A one-dimensional cluster A₂B₂ with contact forces

The real line holds two bosons A of mass 1 and two bosons B of mass 9. H = Σpᵢ²/2mᵢ + Σgᵢⱼδ(xᵢ − xⱼ) over six pairs (ħ = 1), where g(AA) = −1, g(AB) = −1 and g(BB) = −2. Is A₂B₂ stable, and where is the bottom E of its spectrum?

Decimal bounds, including those on the margin of stability, are rounded outwards (lower ones down, upper ones up). Percentages come from the printed bounds.

A pair of reduced mass μ has the cusp exp(−κ|x|), with κ = −μg: κ(AA) = 1 × 1/2 = 1/2, κ(AB) = 1 × 9/10 = 9/10 and κ(BB) = 2 × 9/2 = 9. So A₂ is bound at −½ × 1/2 × 1 = −1/4, AB is bound at −½ × 9/10 × 1 = −9/20 and B₂ is bound at −½ × 9 × 2 = −9.

Hall–Post: the internal kinetic energy is the sum of the pairs' relative ones with weights (mᵢ + mⱼ)/20, and each weight divides that pair's energy. That gives E ≥ −(1/4)/(1/10) − 4 × (9/20)/(1/2) − 9/(9/10) = −161/10 = −16.1000.

Barta: E is at least the least Hψ/ψ of any positive ψ. The product ψ of the six cusps cancels every δ, and decays in each gap at the rate a = Σκ of the pairs spanning it. With vᵢ = −∂ᵢ ln ψ/mᵢ, the four orderings up to reflection have
ordering | a | v | Hψ/ψ = −Σ½mv² | probability, rounded to sum to 1
AABB | 23/10, 18/5, 54/5 | −23/10, −13/10, −4/5, 6/5 | −529/200 − 169/200 − 72/25 − 162/25 = −257/20 | 0.4761
ABAB | 23/10, 113/10, 54/5 | −23/10, −1, 1/2, 6/5 | −529/200 − 9/2 − 1/8 − 162/25 = −55/4 | 0.1517
ABBA | 23/10, 113/10, 23/10 | −23/10, −1, 1, 23/10 | −529/200 − 9/2 − 9/2 − 529/200 = −1429/100 | 0.3561
BAAB | 54/5, 113/10, 54/5 | −6/5, −1/2, 1/2, 6/5 | −162/25 − 1/8 − 1/8 − 162/25 = −1321/100 | 0.0161
The least value, in ABBA, proves E ≥ −1429/100 = −14.2900. The probabilities go as 1/Πa, halved for ABBA and BAAB with no separate mirror image, and averaging with their unrounded values gives E ≤ −13.5050.

The v need not be a gradient. Squaring ∂ᵢ + mᵢvᵢ proves E ≥ −max Σ½mv² whenever the separation speeds of two neighbours, before and after their exchange, add up to at least −2g: 2 for AA, 2 for AB and 4 for BB. The optimum rounds to this, with v reversed and negated in mirror images.
ordering | v | Σ½mv²
AABB | −2.46, −1.46, −0.78, 1.22 | 13.5272
ABAB | −2.28, −0.99, 0.33, 1.2 | 13.5441
ABBA | −2.13, −1, 1, 2.13 | 13.5369
BAAB | −1.21, −0.5, 0.5, 1.21 | 13.4269
In AABB, for instance, AA has 2 × 1 = 2, AB has 0.68 + 1.32 = 2 with ABAB and BB has 2 × 2 = 4. Hence E ≥ −13.5441.

For an upper bound, let the rate in a gap depend freely on the two groups that it separates: a = 2.3 for A–AB₂, 10.9 for B–A₂B, 3.7 for A₂–B₂ and 11.2 for AB–AB.
ordering | probability, rounded to sum to 1 | v | Σ½mv² | contacts Σga
AABB | 0.4656 | −2.3, −1.4, −0.8, 109/90 | 13.11 | −2.3 − 3.7 − 21.8 = −27.8
ABAB | 0.1538 | −2.3, −89/90, 0.3, 109/90 | 13.69 | −2.3 − 11.2 − 10.9 = −24.4
ABBA | 0.3644 | −2.3, −89/90, 89/90, 2.3 | 14.09 | −2.3 − 22.4 − 2.3 = −27
BAAB | 0.0162 | −109/90, −0.3, 0.3, 109/90 | 13.29 | −10.9 − 11.2 − 10.9 = −33
The unrounded entries give E ≤ −13.5121, and sums of 3, 8 and 24 such functions, with identical particles told apart and then symmetrized, give −13.5183, −13.5219 and −13.5224 (0.74 s).

Against E ≤ −13.5224, relative gaps are 19% for Hall–Post, 5.7% for Barta and 0.071% for the unrounded v, whose bound is −13.5320 (10 ms). Uncertified, the optimum's multipliers (and the trial state) give probability 0.438 (0.451) to AABB, 0.392 (0.379) to ABBA and 0.154 (0.153) to ABAB, the trial state's three likeliest orderings, while ⟨δ⟩ is 1.26 (1.24) for AA, 1.87 (1.87) for AB and 9.16 (9.16) for BB.

The same bound on the fragments gives thresholds of at least −10.7251 for A + AB₂, −37/4 for A₂ + B₂, at least −1.5439 for B + A₂B and −9/10 for AB + AB. So A₂B₂ is stable, by at least 2.7973, or about 21% of |E|.